Three bosons in a double well, in one dimension

Three bosons (ħ = m = 1) move in the continuum on the whole line, in the potential v(x) = −5 exp(−(x + 1)²) − 5.5 exp(−(x − 1)²). They have the Rydberg-dressed repulsion w(r) = 0.5/[1 + r⁶]. E is the lowest level, and E′ the second level.

Bounds, including those on v and orbital energies, are rounded outwards (lower ones down, upper ones up). Gaps come from the printed numbers.

Cutting the line at ±5 with Neumann conditions can only lower E, and v ≥ −0.001 outside. With one, two or three particles out there, their repulsion dropped and the rest bounded as below, the energy is at least −8.610 − 0.001 = −8.611, −4.452 − 2 × 0.001 = −4.454 or −3 × 0.001 = −0.003. So a lower bound for |x| < 5 holds on the whole line, up to −8.611.

Inside the cuts, orbitals 1 to 4 have energies of at least −4.452, −3.776, −2.163, −0.938. Dropping w gives E ≥ −3 × 4.452 = −13.356.

A preliminary trial state gives E ≤ −12.5. Bazley's inequality w ≥ P[P(w + c)⁻¹P]⁻¹P − c holds for any projection P and shift c > 0. If P keeps the orbital products with energy under the cutoff −12.5 + 3c, all others stay at or above −12.5, and a finite matrix gives the bound. Projected singly, the pairs in the orbitals (1,1,1), even or odd under exchange, would trade means for harmonic means:
pair | number | ⟨w⟩ | 1/⟨1/(w + 0.3)⟩ − 0.3
(1,1) even | 3 | 0.324 | 0.243
First order is about −13.356 + 3 × 0.324 ≈ −12.384. The cutoff −11.6 keeps three states and gives −12.574. The best trial state's main configurations in the first eight orbitals have these uncertified weights.
orbitals | energy | in that matrix's lowest state | in the best trial state
(1,1,1) | −3 × 4.452 = −13.356 | 0.9012 | 0.8879
(1,1,2) | −2 × 4.452 − 3.776 = −12.680 | 0.0768 | 0.0809
(1,2,2) | −4.452 − 2 × 3.776 = −12.004 | 0.0220 | 0.0214
(1,1,3) | −2 × 4.452 − 2.163 = −11.067 | left out | 0.0084
(1,3,3) | −4.452 − 2 × 2.163 = −8.778 | left out | 0.0004
(1,2,3) | −4.452 − 3.776 − 2.163 = −10.391 | left out | 0.0004
(1,1,4) | −2 × 4.452 − 0.938 = −9.842 | left out | 0.0002
all others | – | under 0.0005 | 0.0004

Rayleigh–Ritz with walls at ±5 gives upper bounds, and gaps are relative to w's effect, 0.852.
c | cutoff | Neumann states | lower | upper | gap | time
0.3 | −11.6 | 3 | −12.574 | −12.478 | 11% | 30 ms
1 | −9.5 | 8 | −12.521 | −12.501 | 2.3% | 30 ms
2 | −6.5 | 30 | −12.5062 | −12.5037 | 0.29% | 30 ms
3 | −3.5 | 77 | −12.5052 | −12.5039 | 0.15% | 40 ms
5 | 2.5 | 275 | −12.50459 | −12.50405 | 0.063% | 70 ms
10 | 17.5 | 1119 | −12.504204 | −12.504172 | 0.0038% | 0.62 s
With fewer states, Neumann cuts at ±2 give −12.815 inside and −10.823 outside, and walls there give −12.240. Neumann cuts at ±3 give −12.506 inside and −8.712 outside, and walls there give −12.502. Altogether −12.504204 ≤ E ≤ −12.504172.

The same method encloses the other states.
state | bound without w (inside the cuts) | main orbitals and weight | lower | upper | minus E
second level | −12.680 | (1,1,2), 87% | −11.712655 | −11.712611 | [0.791517, 0.791593]
third level | −12.004 | (1,2,2), 84% | −11.155656 | −11.155612 | [1.348516, 1.348592]

Other repulsions give:
w | E | E′ − E
0.05/[1 + r⁶] | [−13.25870, −13.25869] | [0.67759, 0.67761]
0.125/[1 + r⁶] | [−13.11952, −13.11949] | [0.68446, 0.68452]
0.25/[1 + r⁶] | [−12.90020, −12.90013] | [0.70880, 0.70894]
0.75/[1 + r⁶] | [−12.15306, −12.15265] | [0.87912, 0.87996]